Checking a proposed bound for a multi-spin Ising model in a transverse field on a graph of six sites and eight bonds

Each site has a spin ½ with Pauli matrices X, Y, Z, and a string is a product of these. A bound on the lowest eigenvalue E₀ is claimed by adding the numbered lines. Is the proof sound, and is the claim true?
  (a) H = −2Z₁Z₂Z₃ − 3Z₂Z₃Z₄ + Z₄Z₅Z₆ − X₁ − 3X₂ − 3X₃ − 4X₄ − 3X₅ − 3X₆
    (1) −X₁ ≥ −1
    (2) −3X₃ − 2Z₁Z₂Z₃ ≥ −√13, as these anticommute
    (3) −3X₂ − 4X₄ − 3Z₂Z₃Z₄ ≥ −√34, as these anticommute
    (4) −3X₅ ≥ −3
    (5) −3X₆ + Z₄Z₅Z₆ ≥ −√10, as these anticommute
    Claim: E₀ ≥ −4 − √10 − √13 − √34
  (b) H = 3Z₁Z₂Z₃ + Z₂Z₃Z₄ + 2Z₄Z₅Z₆ − 3X₁ − 3X₂ − 3X₃ − 2X₄ − 3X₅ − 3X₆
    (1) −3X₁ ≥ −3
    (2) −3X₂ + 3Z₁Z₂Z₃ ≥ −3, as when one string is ±1 the rest have mean 0
    (3) −3X₃ + Z₂Z₃Z₄ ≥ −3, as when one string is ±1 the rest have mean 0
    (4) −2X₄ ≥ −2
    (5) −3X₅ ≥ −3
    (6) −3X₆ + 2Z₄Z₅Z₆ ≥ −√13, as these anticommute
    Claim: E₀ ≥ −14 − √13
  (c) H = 2Z₁Z₂Z₃ + 3Z₂Z₃Z₄ + 3Z₄Z₅Z₆ − 5X₁ − 3X₂ − 3X₃ − 3X₄ − X₅ − X₆
    (1) −5X₁ − 3X₂ + 2Z₁Z₂Z₃ ≥ −√38, as these anticommute
    (2) −3X₃ + 3Z₂Z₃Z₄ ≥ −3√2, as these anticommute
    (3) −3X₄ + 3Z₄Z₅Z₆ ≥ −3√2, as these anticommute
    (4) −X₅ ≥ −1
    (5) −X₆ ≥ −1
    Claim: E₀ ≥ −2 − 6√2 − √38

Proved bounds are rounded outwards (lower ones down, upper ones up). Percentages come from the rounded numbers as printed.

(a) Line by line:
(1) (−X₁)² = 1, so the minimum is −1.
(2) (−3X₃ − 2Z₁Z₂Z₃)² = 13, so the minimum is −√13.
(3) X₂ and X₄ commute, and leave the cross term 2(−3X₂)(−4X₄) = 24X₂X₄. The square is 34 + 24X₂X₄, so the minimum is −√58, not −√34.
(4) (−3X₅)² = 9, so the minimum is −3.
(5) (−3X₆ + Z₄Z₅Z₆)² = 10, so the minimum is −√10.
The left sides add up to H. With line (3) corrected, the argument proves only E₀ ≥ −1 − √13 − √58 − 3 − √10 = −4 − √10 − √13 − √58 ≥ −18.3837, against the claimed −4 − √10 − √13 − √34 ≈ −16.5988.

For an upper bound, start from the state with X₁ = X₂ = X₃ = X₄ = X₅ = X₆ = 1. With c = cos θ and s = sin θ, U = exp(iθG/2) has U†PU = cP + i·sPG if P anticommutes with G. Apply U in turn for
  G = Y₂Z₃Z₄, c₁ = 24/25, s₁ = 7/25
  G = Y₁Z₂Z₃, c₂ = 24/25, s₂ = 7/25
Only products of the fixed strings have nonzero means in the starting state, so ⟨Z₁Z₂Z₃⟩ = s₂ = 7/25, ⟨Z₂Z₃Z₄⟩ = s₁ = 7/25, ⟨Z₄Z₅Z₆⟩ = 0, ⟨X₁⟩ = c₂ = 24/25, ⟨X₂⟩ = ⟨X₃⟩ = c₁c₂ = 576/625, ⟨X₄⟩ = c₁ = 24/25, ⟨X₅⟩ = ⟨X₆⟩ = 1. This gives ⟨H⟩ = −2·(7/25) − 3·(7/25) − 24/25 − 3·(576/625) − 3·(576/625) − 4·(24/25) − 3 − 3 = −17.7296. That is below the claimed bound, so the claim is false.

Hence −18.3837 ≤ E₀ ≤ −17.7296, a gap of 3.7% of the trial energy's depth below the spectrum's mean (at 0). Numerically (uncertified) E₀ ≈ −17.8052, so the lower bound has 88% of the slack.

(b) Line by line:
(1) (−3X₁)² = 9, so the minimum is −3.
(2) (−3X₂ + 3Z₁Z₂Z₃)² = 18, so the minimum is −3√2, not −3. It is reached where no one string is ±1.
(3) (−3X₃ + Z₂Z₃Z₄)² = 10, so the minimum is −√10, not −3. It is reached where no one string is ±1.
(4) (−2X₄)² = 4, so the minimum is −2.
(5) (−3X₅)² = 9, so the minimum is −3.
(6) (−3X₆ + 2Z₄Z₅Z₆)² = 13, so the minimum is −√13.
The left sides add up to H. With lines (2) and (3) corrected, the argument proves only E₀ ≥ −3 − 3√2 − √10 − 2 − 3 − √13 = −8 − 3√2 − √10 − √13 ≥ −19.0105, against the claimed −14 − √13 ≈ −17.6056.

For an upper bound, take these blocks side by side (unnormalized, with Z = 1 on ↑):
  3|↑↑↑⟩ + 4|↑↑↓⟩ + 4|↑↓↑⟩ + 3|↑↓↓⟩ + 4|↓↑↑⟩ + 3|↓↑↓⟩ + 3|↓↓↑⟩ + 4|↓↓↓⟩ on sites 1, 2 and 3, with ⟨X₁⟩ = ⟨X₂⟩ = ⟨X₃⟩ = 24/25, ⟨Z₂Z₃⟩ = 0, ⟨Z₁Z₂Z₃⟩ = −7/25
  3|↑↑↑⟩ + 4|↑↑↓⟩ + 4|↑↓↑⟩ + 3|↑↓↓⟩ + 4|↓↑↑⟩ + 3|↓↑↓⟩ + 3|↓↓↑⟩ + 4|↓↓↓⟩ on sites 4, 5 and 6, with ⟨X₄⟩ = ⟨X₅⟩ = ⟨X₆⟩ = 24/25, ⟨Z₄⟩ = 0, ⟨Z₄Z₅Z₆⟩ = −7/25
A term's mean is the product of its parts' means in the blocks. This gives ⟨H⟩ = 3·(−7/25) + 2·(−7/25) − 3·(24/25) − 3·(24/25) − 3·(24/25) − 2·(24/25) − 3·(24/25) − 3·(24/25) = −17.72. That is below the claimed bound, so the claim is false.

Hence −19.0105 ≤ E₀ ≤ −17.72, a gap of 7.3% of the trial energy's depth below the spectrum's mean (at 0). Numerically E₀ ≈ −17.8043, so the lower bound has 93% of the slack.

(c) Line by line:
(1) X₁ and X₂ commute, and leave the cross term 2(−5X₁)(−3X₂) = 30X₁X₂. The square is 38 + 30X₁X₂, so the minimum is −2√17, not −√38.
(2) (−3X₃ + 3Z₂Z₃Z₄)² = 18, so the minimum is −3√2.
(3) (−3X₄ + 3Z₄Z₅Z₆)² = 18, so the minimum is −3√2.
(4) (−X₅)² = 1, so the minimum is −1.
(5) (−X₆)² = 1, so the minimum is −1.
The left sides add up to H. With line (1) corrected, the argument proves only E₀ ≥ −2√17 − 3√2 − 3√2 − 1 − 1 = −2 − 6√2 − 2√17 ≥ −18.7315, against the claimed −2 − 6√2 − √38 ≈ −16.6497.

For an upper bound, start from the state with X₁ = X₂ = X₃ = X₄ = X₅ = X₆ = 1. Apply U in turn for
  G = Z₄Z₅Y₆, c₁ = 15/17, s₁ = −8/17
  G = Z₂Y₃Z₄, c₂ = 24/25, s₂ = −7/25
  G = Y₁Z₂Z₃, c₃ = 40/41, s₃ = −9/41
Then ⟨Z₁Z₂Z₃⟩ = s₃ = −9/41, ⟨Z₂Z₃Z₄⟩ = s₂ = −7/25, ⟨Z₄Z₅Z₆⟩ = s₁ = −8/17, ⟨X₁⟩ = c₃ = 40/41, ⟨X₂⟩ = ⟨X₃⟩ = c₂c₃ = 192/205, ⟨X₄⟩ = c₁c₂ = 72/85, ⟨X₅⟩ = ⟨X₆⟩ = c₁ = 15/17. This gives ⟨H⟩ = 2·(−9/41) + 3·(−7/25) + 3·(−8/17) − 5·(40/41) − 3·(192/205) − 3·(192/205) − 3·(72/85) − 15/17 − 15/17 ≤ −17.4942. That is below the claimed bound, so the claim is false.

Hence −18.7315 ≤ E₀ ≤ −17.4942, a gap of 7.1% of the trial energy's depth below the spectrum's mean (at 0). Numerically E₀ ≈ −17.5522, so the lower bound has 95% of the slack.